Weighted clusters for the mixed-field Ising antiferromagnet on a modulated body-centred cubic lattice, J = (0.5, 0.6, 0.5, 1), g = 4, h = 0.8

Spins 1/2 with Pauli matrices X, Y, Z sit on an infinite body-centred cubic lattice with a periodic pattern of couplings. Its 3D cell has six sites (A1 to A3, B1 to B3), and B1(0,1,0) is B1 shifted by (0,1,0) cells. Each cell's 24 bonds form four symmetry classes:
class 1, J₁ = 0.5: A1–B1(0,1,0), A1–B2, A2–B2(−1,−1,0), A2–B3, A3–B1, A3–B3(1,0,1) (making chains)
class 2, J₂ = 0.6: A1–B3, A1–B3(0,0,1), A2–B1, A2–B1(0,0,−1), A3–B2, A3–B2(0,0,1) (making chains)
class 3, J₃ = 0.5: A1–B1(−1,0,0), A1–B2(−1,−1,0), A2–B2(0,−1,0), A2–B3(1,0,0), A3–B1(0,1,0), A3–B3(1,1,1) (making chains)
class 4, J₄ = 1: A1–B1, A1–B2(−1,0,0), A2–B2, A2–B3(0,−1,0), A3–B1(1,1,0), A3–B3(0,0,1) (making chains)
H = Σ J ZᵢZⱼ − h Σ Xᵢ − g Σ Zᵢ counts each bond once, with g = 4 and h = 0.8. Bound the ground-state energy per site, e.

Bounds are rounded outwards (lower ones down, upper ones up). Gaps and percentages come from the printed numbers.

Let z₁, z₂, z₃, z₄ be the means of ⟨ZZ⟩ over each class, x(A), x(B) those of ⟨X⟩ over each letter's sites and m(A), m(B) those of ⟨Z⟩ over each letter's sites. Then e = 0.5 z₁ + 0.6 z₂ + 0.5 z₃ + z₄ − 0.4 x(A) − 0.4 x(B) − 2m(A) − 2m(B). A site's X term anticommutes with its half of its bonds plus its Z term, of norm 6.6 at an A site and 6.6 at a B site. Their squares add, so e ≥ −(1/2)√(0.8² + 6.6²) − (1/2)√(0.8² + 6.6²) ≥ −6.6484.

Any state bounds e from above. These repeat a unit along the given cell vectors, perhaps with commuting or disjoint gates on top, so that interval arithmetic can evaluate them on the infinite lattice.
optimized unit | repeated by | e ≤
six unentangled spins | (1,0,0) (0,1,0) (0,0,1) | −2.7403
six spins with 24 commuting gates exp(−iθSᶻSᶻ), one a bond, in local axes | (1,0,0) (0,1,0) (0,0,1) | −2.7406
one 16-site and one 8-site cluster | (1,2,0) (1,0,1) (1,0,−1) | −2.7404
one 16-site and one 2-site cluster joined by four 4-site and one 2-site gate | (1,1,−1) (1,0,1) (0,1,1) | −2.7405

For Anderson's cluster bound, spread one cell's total couplings, 3 for z₁, 3.6 for z₂, 3 for z₃, 6 for z₄, −2.4 for x(A), −2.4 for x(B), −12 for m(A) and −12 for m(B), over the matching terms in a cluster, to make an operator W. Averaged over its symmetry copies, ⟨W⟩ = 6e in the ground state, so e ≥ λ/6 for its lowest eigenvalue λ. The weights can be tuned, and other terms added with weights that cancel over equivalent places, since neither changes that average. These are three of 34 clusters tried with tuned weights, each the best trade-off of bound and simplicity in its size range:
I, a square with two of its 20 neighbours: A1, B1, A2, B2, A1(1,0,0), B2(−1,−1,0)
II, a square with four of its 22 neighbours: A1, B3, A2(−1,0,0), B1(−1,0,0), B2(−1,−1,0), B2(−1,0,0), B1(0,1,0), B3(−1,0,0)
III, a square with seven of its 22 neighbours: A1, B1(−1,0,0), A2(−1,0,1), B3(0,0,1), A3(−1,−1,0), B1, B3(−1,−1,1), B2(−1,−1,0), B2(−1,−1,1), A3, A3(−2,−1,0)

The table has certified lower bounds on e, with the number of free weights in brackets. The gap is from a row's best bound to the best trial state's energy, relative to that energy's magnitude, 2.7406.
cluster | sites | bonds by class | equal weights | tuned weights | added pair terms | added three-site terms | gap | seconds
I | 6 | 2+1+2+3 | −3.0542 | −2.7440 (12) | −2.7438 (34) | −2.7438 (52) | 0.12% | 0.3
II | 8 | 2+2+4+2 | −3.2436 | −2.7427 (7) | −2.7425 (17) | −2.7425 (21) | 0.069% | 0.3
III | 11 | 2+4+6+6 | −3.1090 | −2.7416 (13) | −2.7414 (45) | not run | 0.029% | 5
On III, tuned weights close 99.7% of the gap from −3.1090 and added pair terms 0.054%.

Number the sites of II from 1 to 8. Each row's terms share its weight evenly.
for | terms | equal weight | mean in a ground state of that W | tuned weight
z₁ | 1–7, 3–8 | 3 | 0.779 | 3
z₂ | 1–2, 3–4 | 3.6 | −0.787 | 3.6
z₃ | 1–4, 2–3 | 1.5 | −0.785 | 2.2
z₃ | 1–5, 3–5 | 1.5 | 0.780 | 0.8
z₄ | 1–6, 3–6 | 6 | −0.986 | 6
x(A) | 1, 3 | −2.4 | 0.133 | −2.4
x(B) | 2, 4 | −0.8 | 0.610 | −0.9
x(B) | 5 | −0.4 | 0.615 | −0.1
x(B) | 6 | −0.4 | 0.102 | −0.9
x(B) | 7, 8 | −0.8 | 0.616 | −0.5
m(A) | 1, 3 | −12 | 0.991 | −12
m(B) | 2, 4 | −4 | −0.792 | −4.4
m(B) | 5 | −2 | 0.788 | −0.6
m(B) | 6 | −2 | −0.995 | −4.7
m(B) | 7, 8 | −4 | 0.787 | −2.3
Equal weights let m(B) be −0.995 on site 6 but 0.788 on the equivalent site 5. Tuning gives these two terms the weights −4.7 and −0.60, and both means become 0.896 in a mixture of the tuned W's lowest states. With these rounded weights, interval Cholesky factorization proves W ≥ −16.4570, so e ≥ −2.7429. The table's −2.7427 comes from a separate certificate, with the weights tuned to seven decimals.

The best lower bound is the table's entry for III with added pair terms, whose certificate isn't printed. So −2.7414 ≤ e ≤ −2.7406.

Retuning cluster III, without added terms, at other values of g gives these bounds, beside some of its uncertified means:
g | e ≥ | m(A) | m(B)
1 | −2.6641 | 0.23 | −0.22
2 | −2.6722 | 0.77 | −0.75
3 | −2.6912 | 0.70 | −0.65
5 | −2.9614 | 0.43 | 0.54
6 | −3.6694 | 0.83 | 0.84
8 | −5.5096 | 0.96 | 0.96
Used as a trial state at another g, the original ground state has energy e + (−0.5 m(A) − 0.5 m(B))(g − 4), which can't be below that row's bound. Since e ≤ −2.7406, g = 5 gives 0.5 m(A) + 0.5 m(B) ≤ (−2.9614 + 2.7406)/(−1) ≤ 0.221 and g = 3 gives 0.5 m(A) + 0.5 m(B) ≥ (−2.6912 + 2.7406)/1 ≥ 0.049.